XY chain of five spins with a uniform cavity mode

With Pauli matrices X, Y, Z, and no cut-off on the quanta, whose energy is the unit,
H = h + a†a + gV(a + a†), g = 0.4,
h = 0.5(X₁ + X₂ + X₃ + X₄ + X₅) + 0.5(X₁X₂ + Y₁Y₂ + X₂X₃ + Y₂Y₃ + X₃X₄ + Y₃Y₄ + X₄X₅ + Y₄Y₅),
V = Z₁ + Z₂ + Z₃ + Z₄ + Z₅.
Enclose the lowest energy E.

Bounds are rounded outwards (lower ones down, upper ones up). Gaps come from the printed numbers.

h has the lowest level −3.204. With |A|² = A†A, dropping |a + gV|² leaves h − 0.16V² ≥ −4.318, where
V² = 5 + 2(Z₁Z₂ + Z₁Z₃ + Z₁Z₄ + Z₁Z₅ + Z₂Z₃ + Z₂Z₄ + Z₂Z₅ + Z₃Z₄ + Z₃Z₅ + Z₄Z₅).
The bound ignores the commutators
C = [h, V] = −i(Y₁ + Y₂ + Y₃ + Y₄ + Y₅),
D = [V, C] = −2(X₁ + X₂ + X₃ + X₄ + X₅),
C†C = 5 + 2(Y₁Y₂ + Y₁Y₃ + Y₁Y₄ + Y₁Y₅ + Y₂Y₃ + Y₂Y₄ + Y₂Y₅ + Y₃Y₄ + Y₃Y₅ + Y₄Y₅).

Eigenstates have ⟨[H, Va]⟩ = ⟨(C − V)a − gV²⟩ = 0. Adding cg times this and its adjoint turns the square into |a + g(1 − c)V − gcC|², and leaves h − g²[(1 + c²)V² − c(1 − c)D + c²C†C]. Its lowest level, a lower bound on E for any c, is at least −4.311 at c = 0.02, −4.310 at 0.03, −4.309 at 0.05, −4.326 at 0.1 and −4.369 at 0.15 (near the best of eleven values tried, 9 ms in all). For c = 0.05 the operator is
h − 0.1604V² + 0.0076D − 0.0004C†C = −0.804 + 0.4848(X₁ + X₂ + X₃ + X₄ + X₅) + 0.5(X₁X₂ + X₂X₃ + X₃X₄ + X₄X₅) + 0.4992(Y₁Y₂ + Y₂Y₃ + Y₃Y₄ + Y₄Y₅) − 0.3208(Z₁Z₂ + Z₁Z₃ + Z₁Z₄ + Z₁Z₅ + Z₂Z₃ + Z₂Z₄ + Z₂Z₅ + Z₃Z₄ + Z₃Z₅ + Z₄Z₅) − 0.0008(Y₁Y₃ + Y₁Y₄ + Y₁Y₅ + Y₂Y₄ + Y₂Y₅ + Y₃Y₅).

The adiabatic bound works with the coordinate q = (a + a†)/2 instead. The zero-point energy of an oscillator of frequency κ gives a†a ≥ (1 − κ²)q² − (1 − κ)/2, and what is left can be minimized at each q. The lowest level of h + 0.8qV is concave in q, so it lies above its chords, and its slope is at most 4 in size. At q = 0, ±0.4, …, ±2.4 it is at least −3.205, −3.353, −3.992, −5.174, −6.707, −8.264, −9.832. With κ = 0.05 the worst piece is −0.479 − 3.8925q + 0.9975q² − 0.475, at q ≈ 1.951, so E ≥ −4.752. A finer and wider grid gives −4.751 at κ = 0.05, and a coherent state at q = 2 gives E ≤ −4.263.

Ritz gives −3.298 with 1 quantum, −3.336 with 2, −3.727 with 4, −4.223 with 8 and −4.2734530 with 16. From below, E ≥ x if every 32×32 pivot Fₙ = h + n − x − (n + 1)g²VFₙ₊₁⁻¹V is positive, where a completed square shows Fₙ ≥ n/2 for large n. With that and Ritz at 28 quanta, E is in [−4.2734604, −4.2734602] (60 ms). Relative to the shift from h's level (≈ 1.07) the gaps are 4.2% (square), 3.3% (commutator) and 45% (adiabatic).

uncertified means | h | V² | D | C†C
lowest level at c = 0 | −0.55 | 23.56 | 2.61 | 4.31
at c = 0.05 | −0.53 | 23.66 | 2.52 | 4.37
Ritz state, with ⟨a†a⟩ ≈ 3.8 | −0.47 | 23.96 | 2.19 | 4.94

As g varies, with the lower bounds on the left:
g | square | commutator (c) | adiabatic (κ) | E | coherent state
0.1 | −3.215 | −3.213 (0.25) | −3.230 (0.95) | [−3.210, −3.209] | −3.204
0.2 | −3.248 | −3.239 (0.2) | −3.305 (0.8) | [−3.229, −3.228] | −3.204
0.3 | −3.306 | −3.286 (0.2) | −3.480 (0.45) | [−3.264, −3.263] | −3.204
0.4 | −4.318 | −4.309 (0.05) | −4.751 (0.05) | [−4.274, −4.273] | −4.263
0.6 | −9.172 | −9.167 (0.02) | −9.640 (0.05) | [−9.146, −9.145] | −9.142
0.8 | −16.106 | −16.103 (0.01) | −16.587 (0) | [−16.088, −16.087] | −16.086